Extended Bose–Hubbard model on the dimerized chain at fixed chemical potential: moment bootstrap

Each site of the infinite dimerized chain (odd and even bonds alternate) holds any number of bosons, n = b†b. A site has 1 odd bond and 1 even bond.
H = −Σ_odd (b_i†b_j + h.c.) − 2 Σ_even (b_i†b_j + h.c.) + 3 Σ_odd n_i n_j + 6 Σ_even n_i n_j + 8 Σ n_i(n_i − 1) − 19 Σ n_i.
Bound e, the lowest energy per site over all particle numbers.

Bounds and proved ranges are rounded outwards (lower ends down, upper ends up). Gaps come from the rounded bounds.

For a first lower bound, dropping (b_i − b_j)†(b_i − b_j) ≥ 0 and n_i n_j ≥ 0 from every bond leaves 8n(n − 1) − 22n on each site. For n = 0, 1, 2, … this convex function starts 0, −22, −28, −18, 8, so e ≥ −28.

Trial states give the upper bounds −14.616 from a mean-field product with ⟨n⟩ = 1.07 and |⟨b⟩| = 0.56; −15.280 from a product of clusters of 4 sites; −15.046, −15.359, −15.359 and −15.360 from matrix-product states of bond dimension 2, 4, 8 and 12.

The bootstrap works with the moments of a large periodic lattice's ground state, which stays a ground state when averaged over the space group, complex conjugation and the global phase. Let 1 be a neighbour of site 0 across an odd bond and 2 be a neighbour across an even bond, and average over the choices. Then
e = −19⟨n⟩ + 8⟨b†²b²⟩ − ⟨b₀†b₁⟩ − 2⟨b₀†b₂⟩ + (3/2)⟨n₀n₁⟩ + 3⟨n₀n₂⟩.
Minimizing this under constraints that the ground state obeys gives a lower bound. For any operators O, the matrix ⟨O†O′⟩ is positive (positivity), and ⟨[H, O]⟩ = 0 (stationarity). As no O can lower the energy, the matrix G(O, O′) = ½⟨O†[H, O′] + O′†[H, O]⟩ is positive too (stability). For example,
G(b, b) = 19⟨n⟩ − 16⟨b†²b²⟩ + ⟨b₀†b₁⟩ + 2⟨b₀†b₂⟩ − 3⟨n₀n₁⟩ − 6⟨n₀n₂⟩
G(b†, b†) = −19 + 22⟨n⟩ + 16⟨b†²b²⟩ − ⟨b₀†b₁⟩ − 2⟨b₀†b₂⟩ + 3⟨n₀n₁⟩ + 6⟨n₀n₂⟩
G(n, n) = ⟨b₀†b₁⟩ + 2⟨b₀†b₂⟩
G(b², b²) = 22⟨b†²b²⟩ − 32⟨b†³b³⟩ + 2⟨b₀†²b₀b₁⟩ + 4⟨b₀†²b₀b₂⟩ − 6⟨b₀†²b₁†b₀²b₁⟩ − 12⟨b₀†²b₂†b₀²b₂⟩
G(b†b², b†b²) = 3⟨b†²b²⟩ − 29⟨b†³b³⟩ − 16⟨b†⁴b⁴⟩ + 2⟨b₀†²b₀b₁⟩ + 4⟨b₀†²b₀b₂⟩ − 3⟨b₀†²b₁†b₀²b₁⟩ − 6⟨b₀†²b₂†b₀²b₂⟩ + ⟨b₀†³b₀²b₁⟩ + 2⟨b₀†³b₀²b₂⟩ − 3⟨b₀†³b₁†b₀³b₁⟩ − 6⟨b₀†³b₂†b₀³b₂⟩
G(b†², b†²) = −44 + 140⟨n⟩ + 170⟨b†²b²⟩ + 32⟨b†³b³⟩ − 4⟨b₀†b₁⟩ − 8⟨b₀†b₂⟩ + 24⟨n₀n₁⟩ + 48⟨n₀n₂⟩ − 2⟨b₀†²b₀b₁⟩ − 4⟨b₀†²b₀b₂⟩ + 6⟨b₀†²b₁†b₀²b₁⟩ + 12⟨b₀†²b₂†b₀²b₂⟩
G(b, b†b²) = 3⟨b†²b²⟩ − 16⟨b†³b³⟩ + ⟨b₀†²b₀b₁⟩ + 2⟨b₀†²b₀b₂⟩ − 3⟨b₀†²b₁†b₀²b₁⟩ − 6⟨b₀†²b₂†b₀²b₂⟩

The first rung is positivity for the operators 1, b₀², b₀³, and b, b† and n on site 0 and its 2 neighbours. Later rungs add stationarity and stability, which grow with the moments in use, and these groups of operators with their adjoints (not counting any that the first rung has):
hops (16 operators): b_i†b_j, n_j on bonds with an end within two steps
far (24 operators): b within seven steps
two-step (6 operators): b_i†b_k for two-step paths that contain site 0
cubics (70 operators): b_i, n_i b_i, n_i b_j, b_i†b_j² on the hops' bonds
pairs (25 operators): b_i², b_i b_j there
quartics (37 operators): b_i†²b_i², b_i†²b_i b_j, n_i n_j there
integers: ⟨O†(n₀ − m)(n₀ − m − 1)O′⟩ is positive, for m = 0…3 and O of degree 2 or less
Each dual certificate is checked in interval arithmetic. Its residual is controlled by a priori bounds ⟨b†ᵏbᵏ⟩ ≤ 2.4, 3.3, 3.1, 1.6, … for k = 1, 2, …, which follow from G(bᵏ, bᵏ) ≥ 0.

Each row keeps the earlier constraints. Where there was a choice, the first column shows the gap that each candidate would leave, and the best was taken. Gaps to −15.360 are relative to the size of the best trial state's hopping energy, which is 1.57.
gap if added | added | moments | largest matrix | e ≥ | gap | seconds (other candidates excluded)
– | first rung | 9 | 4 | −18.001 | 168% | 0.03
– | stationarity and stability | 20 | 4 | −18.001 | 168% | 0.03
hops 26%, far 168%, two-step 124%, cubics 65%, pairs 168%, quartics 136%, integers 140% | hops | 181 | 20 | −15.772 | 26% | 0.1
far 26%, two-step 26%, cubics 22%, pairs 23%, quartics 16%, integers 26% | quartics | 430 | 57 | −15.611 | 16% | 0.4
far 16%, two-step 14%, cubics 13%, pairs 16%, integers 14% | cubics | 1636 | 57 | −15.559 | 13% | 5
far 13%, two-step 12%, pairs 13%, integers 10% | integers | 1707 | 57 | −15.520 | 10% | 7
far 10%, two-step 8.0%, pairs 7.6% | pairs | 1885 | 57 | −15.479 | 7.6% | 9
far 7.6%, two-step 5.8% | two-step | 2046 | 63 | −15.451 | 5.8% | 12
– | far | 2366 | 63 | −15.450 | 5.7% | 19
The last rung has 200 stationarity equations. Its gap is 22% without stability, 14% without hops, 12% without quartics, 12% without integers, 8.9% without cubics, 7.8% without pairs, 7.6% without two-step, 6.9% without stationarity and 5.8% without far.

Some optimal moments of the first and last rungs follow. They are uncertified, and quantities at an optimum use their unrounded values. Extremizing a moment on the last rung, with the energy held below the best trial state's, proves a range for it. A dash marks a first-rung moment that isn't in e, or a range that wasn't calculated.
moment | first rung | last rung | proved range
⟨n⟩ | 1.20 | 1.08 | 0.99 to 1.20
⟨b†²b²⟩ | 0.24 | 0.29 | 0.12 to 0.50
⟨b₀†b₁⟩ | 1.20 | 0.53 | 0.25 to 0.75
⟨b₀†b₂⟩ | 1.200 | 0.751 | –
⟨n₀n₁⟩ | 1.440 | 1.115 | –
⟨b†³b³⟩ | – | 0.012 | –
At the last optimum, G(b, b†b²)² ≤ G(b, b) G(b†b², b†b²) reads 0.280² ≤ 8.31 × 1.51. The bounds leave open whether the density is exactly 1. In all, −15.450 ≤ e ≤ −15.360. Fitted to the last rung's moments, the operator A ≈ b₀ + 1.04n₀b₀ − 0.29 Σ_odd b_j − 1.13 Σ_even b_j + 0.066n₀ Σ_odd b_j + 0.35n₀ Σ_even b_j − 0.0032 Σ_odd n_j b_j − 0.98 Σ_even n_j b_j has ⟨A†A⟩ = 0.095 before rounding, against 1.1 for its first term alone, so its square is a nearly tight constraint.

With stationarity, stability, hops, quartics and cubics added, at other chemical potentials:
coefficient of Σ n | e ≥ | trial state's e | ⟨n⟩
−11 | −7.58 | −7.36 | 0.75 to 1.01
−15 | −11.410 | −11.360 | 0.950 to 1.033
−23 | −20.40 | −20.05 | 1.13 to 1.47
−27 | −25.97 | −25.71 | 1.33 to 1.62